A conformal image of the disc, of degree 7

The region is the image of |z| < 1 under f = z + z²/3 + 2z³/9 + z⁴/6 + 2z⁵/15 + z⁶/9 + 2z⁷/21. Bound the lowest eigenvalue λ of the continuum −∇² with a hard wall.

Bounds are rounded outwards (lower ones down, upper ones up). Gaps and percentages come from the printed bounds.

Here f′ = 1 + 2z/3 + 2z²/3 + 2z³/3 + 2z⁴/3 + 2z⁵/3 + 2z⁶/3. As (1 − z)f′ = 1 − z/3 − 2z⁷/3 has a positive real part, f is close-to-convex and so one-to-one (Kaplan). Pulled back to the disc, with z = r exp(iθ), the problem is −∇²ψ = λ|f′|²ψ. The area is π(1 + 2/9 + 4/27 + 1/9 + 4/45 + 2/27 + 4/63) ≤ 1.70794π, so with j = 2.4048255…, Faber–Krahn gives λ ≥ j²/1.70794 ≥ 3.386. The trial state 1 − r² gives λ ≤ 1/(1/6 + 1/54 + 1/135 + 1/270 + 2/945 + 1/756 + 1/1134) ≤ 4.985. The torsion function solves −∇²w₁ = |f′|² term by term:

source | term of w₁ | ∫source×w₁/π
1 | (1 − r²)/4 | 1/6
4r²/9 | (1 − r⁴)/36 | 151/5832
4r⁴/9 | (1 − r⁶)/81 | 0.013359
4r⁶/9 | (1 − r⁸)/144 | 0.008198
4r⁸/9 | (1 − r¹⁰)/225 | 0.005560
4r¹⁰/9 | (1 − r¹²)/324 | 0.004025
4r¹²/9 | (1 − r¹⁴)/441 | 0.003052
4r/3 × cos θ | (r − r³)/6 × cos θ | 11/324
8r³/9 × cos θ | (r − r⁵)/27 × cos θ | 26/2187
8r⁵/9 × cos θ | (r − r⁷)/54 × cos θ | 0.007385
8r⁷/9 × cos θ | (r − r⁹)/90 × cos θ | 0.005052
8r⁹/9 × cos θ | (r − r¹¹)/135 × cos θ | 0.003681
8r¹¹/9 × cos θ | (r − r¹³)/189 × cos θ | 0.002806
4r²/3 × cos 2θ | (r² − r⁴)/9 × cos 2θ | 1/81
8r⁴/9 × cos 2θ | (r² − r⁶)/36 × cos 2θ | 0.005110
8r⁶/9 × cos 2θ | 2(r² − r⁸)/135 × cos 2θ | 0.003493
8r⁸/9 × cos 2θ | (r² − r¹⁰)/108 × cos 2θ | 0.002544
8r¹⁰/9 × cos 2θ | 2(r² − r¹²)/315 × cos 2θ | 0.001938
4r³/3 × cos 3θ | (r³ − r⁵)/12 × cos 3θ | 1/180
8r⁵/9 × cos 3θ | (r³ − r⁷)/45 × cos 3θ | 0.002524
8r⁷/9 × cos 3θ | (r³ − r⁹)/81 × cos 3θ | 0.001833
8r⁹/9 × cos 3θ | (r³ − r¹¹)/126 × cos 3θ | 0.001393
4r⁴/3 × cos 4θ | (r⁴ − r⁶)/15 × cos 4θ | 11/4050
8r⁶/9 × cos 4θ | (r⁴ − r⁸)/54 × cos 4θ | 0.001310
8r⁸/9 × cos 4θ | 2(r⁴ − r¹⁰)/189 × cos 4θ | 0.000992
4r⁵/3 × cos 5θ | (r⁵ − r⁷)/18 × cos 5θ | 1/756
8r⁷/9 × cos 5θ | (r⁵ − r⁹)/63 × cos 5θ | 0.000665
4r⁶/3 × cos 6θ | (r⁶ − r⁸)/21 × cos 6θ | 1/1764

The last column adds up to m₁ ≤ 0.33583. The disc with the same torsional rigidity πm₁ has a lower level (Kohler-Jobin), so λ ≥ j²/√(8m₁) ≥ 3.5282. Iterate −∇²wₙ₊₁ = |f′|²wₙ exactly, with mₙ = ∫|f′|²wₙ/π and m₀ = area/π. Then wₙ has the energy m₂ₙ₋₁/m₂ₙ, an upper bound, and the variance m₂ₙ₋₂/m₂ₙ − (m₂ₙ₋₁/m₂ₙ)². From below, Payne–Rayner's (∫ψ)² ≥ (4π/λ)∫ψ² gives λ²ⁿ⁺¹ ≥ 4/m₂ₙ, and Temple can use λ₂ ≥ 6.77, twice Faber–Krahn's bound (Krahn–Szegő).

n | m₂ₙ₋₁ | m₂ₙ | variance | Payne–Rayner | Temple | upper | Temple's gap/upper | time so far
1 | 0.335824 | 0.0891936 | 4.973 | 3.5528 | 2.110 | 3.766 | 44% | 4 ms
2 | 0.0244990 | 0.00676862 | 0.077 | 3.5835 | 3.595 | 3.620 | 0.69% | 30 ms
3 | 0.00187224 | 0.000518004 | 0.0033 | 3.5924 | 3.6132 | 3.61434 | 0.032% | 0.1 s

The best mixtures of the first two, three and four iterates put λ in [3.603, 3.616], [3.613987, 3.614071] and [3.614051, 3.614054]. Against the last upper bound, Faber–Krahn is 6.3% too low, and Kohler-Jobin 2.4%.